A sum of squares for the transverse-field Ising model on a graph of six sites and eight bonds

Each site has a spin ½ with Pauli matrices X, Y, Z, and a string is a product of these. Enclose the lowest eigenvalue E₀ of
  (a) H = 2Z₁Z₂ + 2Z₂Z₃ + 2Z₂Z₄ + 2Z₂Z₅ − 3Z₂Z₆ + 2Z₃Z₆ + 2Z₄Z₆ + 2Z₅Z₆ − X₁ − 2X₂ − X₃ − X₄ − X₅ − 5X₆
  (b) H = −2Z₁Z₂ − 3Z₂Z₃ − 3Z₂Z₄ − 3Z₂Z₅ − Z₂Z₆ − 3Z₃Z₆ − 3Z₄Z₆ − 3Z₅Z₆ − 4X₁ − 4X₂ − 2X₃ − 2X₄ − 2X₅ − 2X₆

Bounds are rounded outwards (lower ones down, upper ones up). Unless stated otherwise, percentages come from the rounded numbers as printed.

(a) Giving each term its own lowest eigenvalue, E₀ ≥ −28. The aim is to write the energy as a constant plus squares A†A, whose means cannot be negative. H is unchanged by the site permutations (3 4 5) and (3 4). Average the ground state over the group that these generate, and write ≃ between operators that then have equal means. Then H ≃ 2Z₁Z₂ + 6Z₂Z₃ − 3Z₂Z₆ + 6Z₃Z₆ − X₁ − 2X₂ − 3X₃ − 5X₆. In A†A, two strings with real coefficients leave a cross term only if they commute, and a relative factor i reverses that. Take
  A₁ = 5 + 6Z₂Z₃ − X₄ − 2iY₂Z₃ − 3iZ₂Y₃ + iY₃Z₆
    A₁†A₁ = 76 + 60Z₂Z₃ − 10X₄ − 12Z₂Z₃X₄ − 24X₂ − 36X₃ + 12Z₂X₃Z₆ + 12X₂X₃ − 6Z₂Z₆ ≃ 76 + 60Z₂Z₃ − 46X₃ − 12Z₂Z₃X₄ − 24X₂ + 12Z₂X₃Z₆ + 12X₂X₃ − 6Z₂Z₆
  A₂ = 1 + 3Z₂Z₄ − 3X₂ + X₅ + 2iY₂Z₃ + 2Z₄Z₅
    A₂†A₂ = 28 + 6Z₂Z₄ − 6X₂ + 2X₅ + 4Z₄Z₅ + 6Z₂Z₄X₅ + 12X₂Z₃Z₄ + 12Z₂Z₅ − 6X₂X₅ + 12Z₂Z₃ − 12X₂Z₄Z₅ ≃ 28 + 30Z₂Z₃ − 6X₂ + 2X₃ + 4Z₃Z₄ + 6Z₂Z₃X₄ − 6X₂X₃
  A₃ = 9 − 2Z₂Z₆ + 6Z₃Z₆ − 5X₆ − iZ₂Y₃ − iZ₂Y₅ − iY₃Z₆ + iY₅Z₆
    A₃†A₃ = 150 − 36Z₂Z₆ + 108Z₃Z₆ − 90X₆ − 24Z₂Z₃ − 12Z₂X₃Z₆ − 12X₃ + 10Y₃Y₆ − 10Y₅Y₆ ≃ 150 − 36Z₂Z₆ + 108Z₃Z₆ − 90X₆ − 24Z₂Z₃ − 12Z₂X₃Z₆ − 12X₃
  A₄ = 9 + 8Z₁Z₂ − 4X₁
    A₄² = 161 + 144Z₁Z₂ − 72X₁
Let W = 4A₁†A₁ + 8A₂†A₂ + 4A₃†A₃ + A₄², and compare it with the energy term by term:
operator | coefficient in W | in 72H
Z₁Z₂ | 144 | 144
Z₂Z₃ | 4·60 + 8·30 + 4·(−24) = 384 | 432
Z₂Z₆ | 4·(−6) + 4·(−36) = −168 | −216
Z₃Z₆ | 4·108 = 432 | 432
X₁ | −72 | −72
X₂ | 4·(−24) + 8·(−6) = −144 | −144
X₃ | 4·(−46) + 8·2 + 4·(−12) = −216 | −216
X₆ | 4·(−90) = −360 | −360
Z₂Z₃X₄ | 4·(−12) + 8·6 = 0 | 0
Z₂X₃Z₆ | 4·12 + 4·(−12) = 0 | 0
X₂X₃ | 4·12 + 8·(−6) = 0 | 0
Z₃Z₄ | 8·4 = 32 | 0
1 | 4·76 + 8·28 + 4·150 + 161 = 1289 | 0
So 72H ≃ W − 1289 + 48Z₂Z₃ − 48Z₂Z₆ − 32Z₃Z₄. As ⟨W⟩ ≥ 0 and no string's mean exceeds 1 in size, E₀ ≥ (−1289 − 48 − 48 − 32)/72 = −1417/72 ≥ −19.6806.

For an upper bound, take these blocks side by side (unnormalized, with Z = 1 on ↑):
  4|↑⟩ + |↓⟩ on site 1, with ⟨X₁⟩ = 8/17, ⟨Z₁⟩ = 15/17
  |↑↑⟩ + 7|↓↑⟩ + |↓↓⟩ on sites 2 and 3, with ⟨X₂⟩ = ⟨X₃⟩ = 14/51, ⟨Z₂⟩ = −49/51, ⟨Z₃⟩ = 49/51, ⟨Z₂Z₃⟩ = −47/51
  2|↑↑⟩ + 7|↑↓⟩ + |↓↓⟩ on sites 4 and 6, with ⟨X₄⟩ = 7/27, ⟨Z₄⟩ = 26/27, ⟨X₆⟩ = 14/27, ⟨Z₆⟩ = −23/27, ⟨Z₄Z₆⟩ = −22/27
  6|↑⟩ + |↓⟩ on site 5, with ⟨X₅⟩ = 12/37, ⟨Z₅⟩ = 35/37
A term's mean is the product of its parts' means in the blocks. This gives ⟨H⟩ = 2·(15/17)·(−49/51) + 2·(−47/51) + 2·(−49/51)·(26/27) + 2·(−49/51)·(35/37) − 3·(−49/51)·(−23/27) + 2·(49/51)·(−23/27) + 2·(−22/27) + 2·(35/37)·(−23/27) − 8/17 − 2·(14/51) − 14/51 − 7/27 − 12/37 − 5·(14/27) ≤ −19.0105.

Hence −19.6806 ≤ E₀ ≤ −19.0105, a gap of 3.5% of the trial energy's depth below the spectrum's mean (at 0). Numerically (uncertified) E₀ ≈ −19.1519, so the lower bound has 79% of the slack. Of the unrounded lower bound's slack in the ground state, in shares rounded to add up, the squares in turn hold 35%, 16%, 9%, 6%, and the leftover terms 34%.

(b) Term by term, E₀ ≥ −37. Average as before. Then H ≃ −2Z₁Z₂ − 9Z₂Z₃ − Z₂Z₆ − 9Z₃Z₆ − 4X₁ − 4X₂ − 6X₃ − 2X₆. Take
  A₁ = 9 − 9Z₂Z₄ − 4X₂ − iZ₂Y₃ + 3iZ₂Y₄ − 2iZ₂Y₅ + iY₃Z₆ + 2iY₅Z₆
    A₁†A₁ = 197 − 162Z₂Z₄ − 72X₂ − 54X₄ + 8Y₂Y₃ − 24Y₂Y₄ + 16Y₂Y₅ − 6Y₃Y₄ + 8Y₃Y₅ − 10Z₂Z₆ − 8Z₂Y₃Y₅Z₆ − 12Y₄Y₅ + 6Z₂Y₃Y₄Z₆ + 12Z₂Y₄Y₅Z₆ ≃ 197 − 162Z₂Z₃ − 72X₂ − 54X₃ − 10Y₃Y₄ − 10Z₂Z₆ + 10Z₂Y₃Y₄Z₆
  A₂ = 2 − Z₁Z₂ − 2X₁
    A₂² = 9 − 4Z₁Z₂ − 8X₁
  A₃ = 3X₆ − 2iZ₂Y₄ − 3iZ₂Y₅ + iY₃Z₆ + 2iY₄Z₆ + 4iY₅Z₆
    A₃†A₃ = 43 + 6Y₃Y₆ + 12Y₄Y₆ + 24Y₅Y₆ + 28Y₄Y₅ − 4Z₂Y₃Y₄Z₆ − 32Z₂Z₆ − 28Z₂Y₄Y₅Z₆ − 6Z₂Y₃Y₅Z₆ + 4Y₃Y₄ + 8Y₃Y₅ ≃ 43 + 42Y₃Y₆ + 40Y₃Y₄ − 38Z₂Y₃Y₄Z₆ − 32Z₂Z₆
  A₄ = 9Z₅ − 9Z₆ − 3iY₅ + 2iY₆
    A₄†A₄ = 175 − 162Z₅Z₆ − 54X₅ − 36X₆ − 12Y₅Y₆ ≃ 175 − 162Z₃Z₆ − 54X₃ − 36X₆ − 12Y₃Y₆
Let W = 4A₁†A₁ + 36A₂² + A₃†A₃ + 4A₄†A₄:
operator | in W | in 72H
Z₁Z₂ | 36·(−4) = −144 | −144
Z₂Z₃ | 4·(−162) = −648 | −648
Z₂Z₆ | 4·(−10) − 32 = −72 | −72
Z₃Z₆ | 4·(−162) = −648 | −648
X₁ | 36·(−8) = −288 | −288
X₂ | 4·(−72) = −288 | −288
X₃ | 4·(−54) + 4·(−54) = −432 | −432
X₆ | 4·(−36) = −144 | −144
Y₃Y₄ | 4·(−10) + 40 = 0 | 0
Z₂Y₃Y₄Z₆ | 4·10 − 38 = 2 | 0
Y₃Y₆ | 42 + 4·(−12) = −6 | 0
1 | 4·197 + 36·9 + 43 + 4·175 = 1855 | 0
So 72H ≃ W − 1855 − 2Z₂Y₃Y₄Z₆ + 6Y₃Y₆. Thus E₀ ≥ (−1855 − 2 − 6)/72 = −207/8 = −25.875.

For an upper bound, take these blocks side by side:
  3|↑⟩ + 2|↓⟩ on site 1, with ⟨X₁⟩ = 12/13, ⟨Z₁⟩ = 5/13
  6|↑↑⟩ + |↑↓⟩ + |↓↑⟩ on sites 2 and 4, with ⟨X₂⟩ = ⟨X₄⟩ = 6/19, ⟨Z₂⟩ = ⟨Z₄⟩ = 18/19, ⟨Z₂Z₄⟩ = 17/19
  5|↑⟩ + |↓⟩ on site 3, with ⟨X₃⟩ = 5/13, ⟨Z₃⟩ = 12/13
  7|↑↑⟩ + |↑↓⟩ + |↓↑⟩ on sites 5 and 6, with ⟨X₅⟩ = ⟨X₆⟩ = 14/51, ⟨Z₅⟩ = ⟨Z₆⟩ = 49/51, ⟨Z₅Z₆⟩ = 47/51
This gives ⟨H⟩ = −2·(5/13)·(18/19) − 3·(18/19)·(12/13) − 3·(17/19) − 3·(18/19)·(49/51) − (18/19)·(49/51) − 3·(12/13)·(49/51) − 3·(18/19)·(49/51) − 3·(47/51) − 4·(12/13) − 4·(6/19) − 2·(5/13) − 2·(6/19) − 2·(14/51) − 2·(14/51) ≤ −25.2876.

Hence −25.875 ≤ E₀ ≤ −25.2876, a gap of 2.3% of the trial energy's depth below the spectrum's mean (at 0). Numerically E₀ ≈ −25.4994, so the lower bound has 64% of the slack. The squares hold 13%, 16%, 37%, 6%, and the leftover terms 28%.